A lower bound from overlapping impurity models for an 11-site piece of the triangular lattice in the Hubbard model

The sites, with one orbital each, lie on a triangular grid:

   1       2       3
 4   5   6   7   8   9
      10  11

The 16 nearest-neighbour bonds are 4–5–6–7–8–9, 10–11, 1–4, 1–5, 2–6, 2–7, 3–8, 3–9, 5–10, 6–10, 6–11 and 7–11. The Hamiltonian is H = −t Σ hᵢⱼ + U Σ nᵢ↑nᵢ↓, where hᵢⱼ = Σσ (c†ᵢσ cⱼσ + h.c.) hops along a bond. Here t = 1 and U = 4, so energies are in units of t.

We bound E₀, the lowest energy of this finite lattice model with 10 electrons, by writing H as small impurity models plus free electrons.

Bounds are rounded outwards (lower ones down, upper ones up). Gaps and their percentages come from the printed numbers.

The one-electron levels are −3.381, −2.208, −1.806, −0.694, 0.112, 0.761, 1 (twice), 1.315, 1.862 and 2.039, so 10 free electrons close a shell below a gap of 0.649. The best determinant found, with Sᶻ = 1, gives −7.771 and a Lanczos vector of spin 0 over 213,444 determinants gives E₀ ≤ −9.208. The difference, 1.437, serves as the correlation energy.

Let P be the spin-summed density matrix of free electrons at a temperature τ. For τ = 1, the best of seven tried for single sites, the chemical potential is −0.11 and the occupations, each rounded from its full value, are 1.93, 1.78, 1.69, 1.28, 0.89, 0.59, 0.50 (×2), 0.39, 0.24 and 0.21. In P, site i is tied to just one other orbital, its bath fᵢ ∝ Σ Pᵢⱼcⱼ over j ≠ i. Since 4n↑n↓ = 2(n − 1)² + 2(n − 1), we take from H, for each site, the two-orbital piece 2(nᵢ − 1)² − vΣσ(c†ᵢσfᵢσ + h.c.) + a(nᵢ − 1) + b(Σσ f†ᵢσfᵢσ − 1), with fᵢ normalized. What remains has no interaction, and the lowest energies of all the parts add up to a lower bound, although the fᵢ overlap. A piece's lowest energy is taken over all electron numbers. Below, fᵢ is row i of 100P, rounded and without its smallest entries, for the first of the equivalent sites; v, a and b are tuned; and the slack is the piece's mean in the symmetry-averaged trial state less its bound.

sites | fᵢ ∝ | v | a | b | energy ≥ | slack
1, 4 | 42c₄ + 38c₅ − 4c₁₁ − 3c₁₀ − 2c₆ | 0.57 | 0.31 | −0.38 | −0.5500 | 0.102
2 | 37c₇ + 35c₆ − 7c₁₀ − 4c₁₁ − 2c₃ − 2c₅ − 2c₉ | 0.43 | 0.07 | −0.25 | −0.3272 | 0.164
3, 9 | 42c₉ + 39c₈ − 2c₂ − 2c₆ − 2c₁₁ | 0.6 | 0.3 | −0.42 | −0.5999 | 0.104
5 | 38c₁ + 38c₄ + 34c₁₀ + 31c₆ − 6c₇ − 3c₁₁ − 2c₂ − 2c₈ | 0.63 | 0.35 | −0.54 | −0.6714 | 0.217
6 | 35c₂ + 34c₁₀ + 32c₇ + 32c₁₁ + 31c₅ − 2c₁ − 2c₃ − 2c₄ − 2c₈ − 2c₉ | 0.79 | 0.22 | −0.74 | −0.9475 | 0.158
7 | 37c₂ + 34c₈ + 32c₆ + 32c₁₁ − 6c₅ − 5c₁₀ | 0.71 | −0.05 | −0.49 | −0.7520 | 0.194
8 | 39c₃ + 39c₉ + 34c₇ − 4c₁₀ − 2c₅ − 2c₆ | 0.49 | 0.28 | −0.33 | −0.4232 | 0.218
10 | 35c₁₁ + 34c₅ + 34c₆ − 7c₂ − 5c₇ − 4c₈ − 3c₁ − 3c₄ | 0.66 | 0.19 | −0.41 | −0.6835 | 0.145
11 | 35c₁₀ + 32c₆ + 32c₇ − 4c₁ − 4c₂ − 4c₄ − 3c₅ − 2c₃ − 2c₉ | 0.42 | 0.15 | −0.24 | −0.3139 | 0.199

The 11 pieces add up to at least −6.4185. H's one-body matrix less theirs has eigenvalues e = −0.384, −0.105, 0.013, 0.047, 0.049, 0.052, 0.056 (twice), 0.396, 0.871 and 1.121, and the remainder is Σ e(n − 1) over those orbitals, plus (U/2)(10 − 11) = −2. With 10 electrons Σ e(n − 1) is at least −2.932, so E₀ ≥ −2 − 2.932 − 6.4185 = −11.3505. The 11 pieces' slacks add up to 1.707, which is 80% of the 2.1425 between this and the upper bound. The pieces take so much hopping that the gap at the Fermi level shrinks from 0.649 to almost nothing in the remainder.

With P unrounded, τ sets how far the baths reach. A piece can also be a bond with its baths (orthogonalized to it and each other), any one-body terms and tuned shares of U. Each bound is found and verified in about 0.2 s for sites and 1.2 s for bonds, and gaps are shares of the correlation energy.

τ | neighbours' share of Σ Pᵢⱼ², i ≠ j | E₀ ≥ from 11 sites | gap | E₀ ≥ from 16 bonds | gap
0.1 | 83% | −12.770 | 248% | −10.321 | 77%
0.2 | 87% | −12.251 | 212% | −10.318 | 77%
0.3 | 90% | −11.806 | 181% | −10.312 | 77%
0.5 | 95% | −11.384 | 151% | −10.248 | 72%
0.7 | 97% | −11.354 | 149% | −10.186 | 68%
1 | 99% | −11.352 | 149% | −10.148 | 65%
2 | 99.9% | −11.379 | 151% | −10.181 | 68%

Without baths, the bounds and gaps are −15.774 (457%) for sites, −13.979 (332%) for bonds, −11.363 (150%) for triples and −10.424 (85%) for connected sets of four. At best, −10.148 ≤ E₀ ≤ −9.208. At other U, the best of those temperatures give:

U | best determinant | E₀ ≤ | τ | E₀ ≥ from sites | gap | τ | E₀ ≥ from bonds | gap
0.5 | −14.7794 | −14.8195 | 0.1 | −14.9519 | 330% | 0.1 | −14.8477 | 70%
1 | −13.609 | −13.769 | 0.5 | −14.149 | 238% | 0.1 | −13.875 | 66%
2 | −11.282 | −11.920 | 0.5 | −12.878 | 150% | 0.1 | −12.300 | 60%
8 | −5.056 | −6.685 | 2 | −9.870 | 196% | 2 | −8.098 | 87%